Certifying the spin gap of the cyclopentadienyl anion in the extended Hubbard model

The neutral parent is C₅H₅, with the SMILES [CH]1C=CC=C1. Its five carbons, numbered in that order, have one π orbital each, and the five bonds are 1–2–3–4–5 and 1–5. The Hamiltonian is H = −t Σ hᵢⱼ + U Σ nᵢ↑nᵢ↓ + V Σ (nᵢ − 1)(nⱼ − 1), where hᵢⱼ = Σσ (c†ᵢσ cⱼσ + h.c.) hops along a bond. Here t = 1, U = 3 and V = 0.5 on the bonds, so energies are in units of t.

For six π electrons in this finite lattice model, E(S) is the lowest energy with total spin S. Which spin lies lowest, and by how much?

Bounds are rounded outwards (lower ones down, upper ones up, after a tiny safety margin that can shift even round values). Gaps and percentages come from the rounded numbers.

The Hückel levels are −2, −0.618 (twice) and 1.618 (twice), so six free electrons close a shell below a gap of 2.236.

S | multiplets | free electrons | E(S) ≤ (numerical eigenvector)
0 | 50 | −6.47 | −1.930
1 | 45 | −4.24 | −0.179
2 | 5 | −2.00 | 1.001

The trial states suggest Δ = E(1) − E(0) ≈ 1.751, but a positive lower bound on Δ needs a lower bound on E(1) above −1.930. We minimize ⟨H⟩ over moments for which ⟨A†B⟩ is a positive semidefinite matrix, and verify the dual solution in interval arithmetic. The sector enters as ⟨A†Z⟩ = 0 for Z = Σnᵢ − 6 and the total Sᶻ − S and S⁺, which annihilate a multiplet's top state. Operators that lead to an impossible sector are set to annihilate the state. Moments are averaged over the 10 permutations of the atoms that preserve H. Rung 0 draws A and B from 1, cᵢσ, nᵢ, nᵢ↑nᵢ↓, cᵢ↑cᵢ↓ and the spins Sᵢ, and each later rung adds a family, all together with adjoints, spin-rotated images and i ↔ j.

rung | added | moments | seconds | E(0) ≥ | E(1) ≥ | Δ ≥ | Δ ≤
0 | – | 14 and 23 | 0.08 | −3.696 | −1.460 | 0.470 | 3.517
1 | nᵢ↓cᵢ↑ on the 5 atoms | 18 and 31 | 0.09 | −2.392 | −1.175 | 0.755 | 2.213
2 | c†c and cc on all 10 pairs (the D, Q and G conditions) | 40 and 81 | 0.3 | −1.963 | −0.260 | 1.670 | 1.784
3 | Sᶻᵢcⱼ↑ + S⁻ᵢcⱼ↓ on the 5 bonds | 48 and 97 | 0.3 | −1.963 | −0.260 | 1.670 | 1.784
4 | nᵢcⱼ↑ on the 5 bonds | 61 and 124 | 0.5 | −1.957 | −0.258 | 1.672 | 1.778
5 | c†ⱼ↓cᵢ↑cᵢ↓ on the 5 bonds | 78 and 158 | 0.6 | −1.938 | −0.249 | 1.681 | 1.759
6 | Sᶻᵢcₖ↑ + S⁻ᵢcₖ↓ on the 5 pairs i, k two bonds apart | 91 and 194 | 0.9 | −1.935 | −0.245 | 1.685 | 1.756
7 | the spin-½ parts of c†cc, one factor per atom, on the 5 connected triples | 126 and 289 | 3.2 | −1.931 | −0.200 | 1.730 | 1.752

Rung 0 is the first to prove Δ > 0, and the last bracket is 1.3% as wide as the expected gap. For the other spins, a certified diagonalization gives E(2) ≥ 0.999. So the ground state is a singlet, and these bounds put every other spin at least 1.730 higher. Here the sectors are small enough for verified Cholesky factorizations of H − E. With the numerical eigenvectors they give −1.9302 ≤ E(0) ≤ −1.9301 and −0.1799 ≤ E(1) ≤ −0.1798, so 1.7502 ≤ Δ ≤ 1.7504. The differences of each rung's two lower bounds, 1.217, 1.703, 1.703, 1.699, 1.689, 1.690 and 1.731 from rung 1 on, are only estimates. At rung 7, a rotation-invariant mixture with only ⟨S²⟩ ≥ 2 has 126 moments and gives E(1) ≥ −0.963, a loss of 0.763. Keeping Sᶻ = 1 but dropping the condition on S⁺ gives −0.200, with no loss at these digits.

Some uncertified moments at rung 7, beside the symmetry-averaged trial states', are:

moment | S = 0, optimum | S = 0, trial | S = 1, optimum | S = 1, trial
⟨Sᶻ₁⟩ | 0.000 | 0.000 | 0.200 | 0.200
⟨h₁₂⟩ | 1.218 | 1.218 | 0.770 | 0.775
electrons per orbital at −2.000 | 1.961 | 1.961 | 1.901 | 1.884
electrons per orbital at −0.618 | 1.946 | 1.946 | 1.494 | 1.513
electrons per orbital at 1.618 | 0.073 | 0.073 | 0.556 | 0.545

For other values of V the first rungs give these lower bounds on Δ.

V | E(0) ≤ | E(1) ≤ | difference | rung 1 | rung 2 | rung 3 | rung 4 | rung 5 | rung 6 | rung 7
0 | −1.668 | −0.031 | 1.637 | 0.790 | 1.618 | 1.618 | 1.618 | 1.618 | 1.618 | 1.624
0.375 | −1.859 | −0.139 | 1.720 | 0.759 | 1.654 | 1.654 | 1.656 | 1.664 | 1.667 | 1.703
0.75 | −2.084 | −0.270 | 1.814 | 0.757 | 1.707 | 1.707 | 1.709 | 1.720 | 1.725 | 1.785
1.5 | −2.672 | −0.638 | 2.034 | 0.865 | 1.899 | 1.899 | 1.899 | 1.901 | 1.910 | 1.987
3 | −4.597 | −2.023 | 2.574 | 0.250 | 2.450 | 2.453 | 2.453 | 2.462 | 2.462 | 2.535